Weighted clusters for the spin-1/2 XY model on the doubly decorated body-centred cubic lattice, J = (1, 1), Δ = 0

Spins 1/2 sit on the infinite body-centred cubic lattice with two extra sites in a row on every bond. Its 3D cell has nine sites (A, B1 to B8), and B4(−1,−1,−1) is B4 shifted by (−1,−1,−1) cells. Each cell's twelve bonds form two symmetry classes:
class 1, J₁ = 1: A–B1, A–B2, A–B3, A–B4, A–B5, A–B6, A–B7, A–B8 (making eight-arm stars)
class 2, J₂ = 1: B1–B4(−1,−1,−1), B2–B3(1,0,0), B5–B8(0,1,0), B6–B7(0,0,−1) (making dimers)
H = Σ J (SˣᵢSˣⱼ + SʸᵢSʸⱼ + Δ SᶻᵢSᶻⱼ) counts each bond once, with Δ = 0 and ħ = 1. Bound the ground-state energy per site, e.

Bounds are rounded outwards (lower ones down, upper ones up). Unless stated otherwise, gaps and percentages come from the printed numbers.

Let t₁, t₂ be the means of ⟨SˣSˣ + SʸSʸ⟩ over each class and z₁, z₂ those of ⟨SᶻSᶻ⟩ over each class. Then e = (8/9)t₁ + (4/9)t₂. One bond splits by its total Sᶻ, with levels −0.5, 0.5, 0. Term by term, e ≥ −(4/3) × 0.5 > −0.6667.

Any state bounds e from above. These repeat a unit along the given cell vectors, perhaps with commuting or disjoint gates on top, so that interval arithmetic can evaluate them on the infinite lattice.
optimized unit | repeated by | e ≤
18 unentangled spins | (1,1,0) (1,0,1) (0,1,1) | −0.3333
18 spins with 24 commuting gates exp(−iθSᶻSᶻ), one a bond, in local axes | (1,1,0) (1,0,1) (0,1,1) | −0.3723
one 10-site and one 8-site cluster | (1,1,0) (1,0,1) (0,1,1) | −0.3653
one 10-site and one 8-site cluster joined by two 4-site and one 2-site gate | (1,1,0) (1,0,1) (0,1,1) | −0.3738

For Anderson's cluster bound, spread one cell's total couplings, 8 for t₁, 4 for t₂, 0 for z₁ and 0 for z₂, over the matching terms in a cluster, to make an operator W. Averaged over its symmetry copies, ⟨W⟩ = 9e in the ground state, so e ≥ λ/9 for its lowest eigenvalue λ. The weights can be tuned, and other terms added with weights that cancel over equivalent places, since neither changes that average. These are six of 41 clusters tried with tuned weights, each the best trade-off of bound and simplicity in its size range, except V, picked as a weaker contrast:
I, B1 with its two neighbours and two further sites: B1, B4(−1,−1,−1), A, B4, B1(1,1,1)
II, B1 with its two neighbours and four further sites: B1, B4(−1,−1,−1), A, A(−1,−1,−1), B3, B6, B8
III, a class-1 bond with four of its eight neighbours and three further sites: A, B1, B4, B3, B6, B8, B2(−1,0,0), B5(0,−1,0), B7(0,0,−1)
IV, A with its eight neighbours and three further sites: A, B1, B4, B2, B5, B7, B3, B6, B8, B2(−1,0,0), B5(0,−1,0), B7(0,0,−1)
V, a class-2 bond with its two neighbours and eight further sites: B1, B4(−1,−1,−1), A, A(−1,−1,−1), B4, B1(−1,−1,−1), B3, B6, B8, B2(−1,−1,−1), B5(−1,−1,−1), B7(−1,−1,−1)
VI, A with its eight neighbours and five further sites: A, B1, B4, B2, B5, B7, B3, B6, B8, B4(−1,−1,−1), B1(1,1,1), B2(−1,0,0), B5(0,−1,0), B7(0,0,−1)

The table has certified lower bounds on e, with the number of free weights in brackets. The gap is from a row's best bound to the best trial state's energy, relative to that energy's magnitude, 0.3738.
cluster | sites | bonds by class | equal weights | tuned weights | added pair terms | added four-site terms | gap | seconds
I | 5 | 2+2 | −0.4445 | none free | none free | none free | 19% | <0.1
II | 7 | 5+1 | −0.4352 | −0.4199 (4) | −0.4199 (6) | −0.4199 (8) | 12% | 0.4
III | 9 | 5+3 | −0.4163 | −0.4080 (4) | −0.4058 (8) | −0.4046 (67) | 8.2% | 1
IV | 12 | 8+3 | −0.4196 | −0.3965 (6) | −0.3898 (22) | not run | 4.3% | 2
V | 12 | 10+1 | −0.4487 | −0.4090 (4) | −0.4090 (6) | −0.4090 (14) | 9.4% | 2
VI | 14 | 8+5 | −0.4023 | −0.3907 (10) | −0.3869 (44) | not run | 3.5% | 16
On VI, tuned weights close 41% of the gap from −0.4023 and added pair terms 13%. The 9 sites of III beat the 12 of V by 0.0044.

Number the sites of VI from 1 to 14. Each row's terms share its weight evenly.
for | terms | equal weight | mean in a ground state of that W | tuned weight
t₁ | 1–2 | 1 | −0.213 | 1.5
t₁ | 1–3 | 1 | −0.213 | 1.5
t₁ | 1–4, 1–5, 1–6 | 3 | −0.290 | 0.6
t₁ | 1–7, 1–8, 1–9 | 3 | −0.213 | 4.4
t₂ | 2–10 | 0.8 | −0.421 | 0.8
t₂ | 3–11 | 0.8 | −0.421 | 0.8
t₂ | 7–12, 8–14, 9–13 | 2.4 | −0.421 | 2.4
z₁ | 1–2 | 0 | −0.024 | −0.4
z₁ | 1–3 | 0 | −0.024 | −0.4
z₁ | 1–4, 1–5, 1–6 | 0 | −0.042 | 1.9
z₁ | 1–7, 1–8, 1–9 | 0 | −0.024 | −1.1
z₂ | 2–10 | 0 | −0.172 | 0
z₂ | 3–11 | 0 | −0.172 | 0
z₂ | 7–12, 8–14, 9–13 | 0 | −0.172 | 0
Equal weights let t₁ be −0.290 on 1–4 but −0.213 on the equivalent 1–3. Tuning gives these two terms the weights 0.20 and 1.5, and both means become −0.246 in a mixture of the tuned W's lowest states. For total Sᶻ = 0, 1, 2, 3, 4, W's lowest levels are −3.5157, −3.5164, −3.4348, −3.2060, −2.8421, and no other sector goes below the least of them. With these rounded weights, interval Cholesky factorization proves W ≥ −3.5164, so e ≥ −0.3908. The table's −0.3907 comes from a separate certificate, with the weights tuned to seven decimals.

That optimum still tells apart operators that the lattice makes equivalent. Added terms equalize the sets (a), (b) and (c) in turn, each the best of up to four tried, using eight of the 34 further free weights.
set | added terms | mean just before its turn | weight
(a) | SˣSˣ + SʸSʸ on 2–4, 2–5, 2–6 | 0.208 | 0.1
(a) | SˣSˣ + SʸSʸ on 3–7, 3–8, 3–9 | 0.198 | −0.3
(a) | SˣSˣ + SʸSʸ on 4–5, 4–6, 5–6 | 0.249 | 0.6
(a) | SˣSˣ + SʸSʸ on 7–8, 7–9, 8–9 | 0.198 | −0.4
(b) | SˣSˣ + SʸSʸ on 2–12, 2–13, 2–14 | −0.205 | 0.3
(b) | SˣSˣ + SʸSʸ on 4–11, 5–11, 6–11 | −0.221 | −0.2
(b) | SˣSˣ + SʸSʸ on 4–13, 4–14, 5–12, 5–14, 6–12, 6–13 | −0.221 | −0.4
(b) | SˣSˣ + SʸSʸ on 7–10, 8–10, 9–10 | −0.200 | 0.3
(c) | SˣSˣ + SʸSʸ on 2–11 | −0.203 | 0.1
(c) | SˣSˣ + SʸSʸ on 3–10 | −0.197 | 0.1
(c) | SˣSˣ + SʸSʸ on 4–12, 5–13, 6–14 | −0.219 | −0.2
The 14 earlier weights are now 1.4, 1, 2.6, 3, −0.1, 1, 3.1, −0.3, 0.1, −0.2, 0.4, 1.2, −0.3, −0.9. With this rounding, W ≥ −3.4910, so e ≥ −0.3879, a gain of 0.0029. With unrounded weights, the three steps bring 68.8%, 23.7% and 7.5% of the gain. The table's −0.3869 comes from a separate certificate, with all 44 free weights tuned to seven decimals.

The best lower bound is the table's entry for VI with added pair terms, whose certificate isn't printed. So −0.3869 ≤ e ≤ −0.3738, which is 0.0405 to 0.0536 below the unentangled state's −0.3333. Quantum Monte Carlo on 576 sites at temperature 1/40 gives an uncertified −0.3775 ± 0.0001, 72% of the way from the lower bound to the upper.
uncertified mean | optimum of cluster VI | best trial state | difference × coefficient in e
t₁ | −0.2453 | −0.2399 | 0.0048
t₂ | −0.3800 | −0.3614 | 0.0083
z₁ | −0.0305 | −0.0274 | 0.0000
z₂ | −0.1316 | −0.1149 | 0.0000
The last column adds up to 0.0131, which is cluster VI's gap.

Retuning cluster IV, without added terms, at other values of Δ gives these bounds, beside its uncertified means:
Δ | e ≥ | t₁ | t₂ | z₁ | z₂
−0.6 | −0.3506 | −0.27 | −0.33 | −0.02 | −0.08
−0.4 | −0.3632 | −0.26 | −0.36 | −0.02 | −0.11
−0.2 | −0.3785 | −0.25 | −0.38 | −0.03 | −0.13
0.2 | −0.4173 | −0.24 | −0.42 | −0.04 | −0.17
0.4 | −0.4408 | −0.23 | −0.43 | −0.05 | −0.18
0.8 | −0.4968 | −0.20 | −0.44 | −0.07 | −0.21
Used as a trial state at another Δ, the original ground state has energy e + ((8/9)z₁ + (4/9)z₂)(Δ), which can't be below that row's bound. Since e ≤ −0.3738, Δ = 0.8 gives (8/9)z₁ + (4/9)z₂ ≥ (−0.4968 + 0.3738)/0.8 ≥ −0.154 and Δ = −0.6 gives (8/9)z₁ + (4/9)z₂ ≤ (−0.3506 + 0.3738)/(−0.6) ≤ −0.038.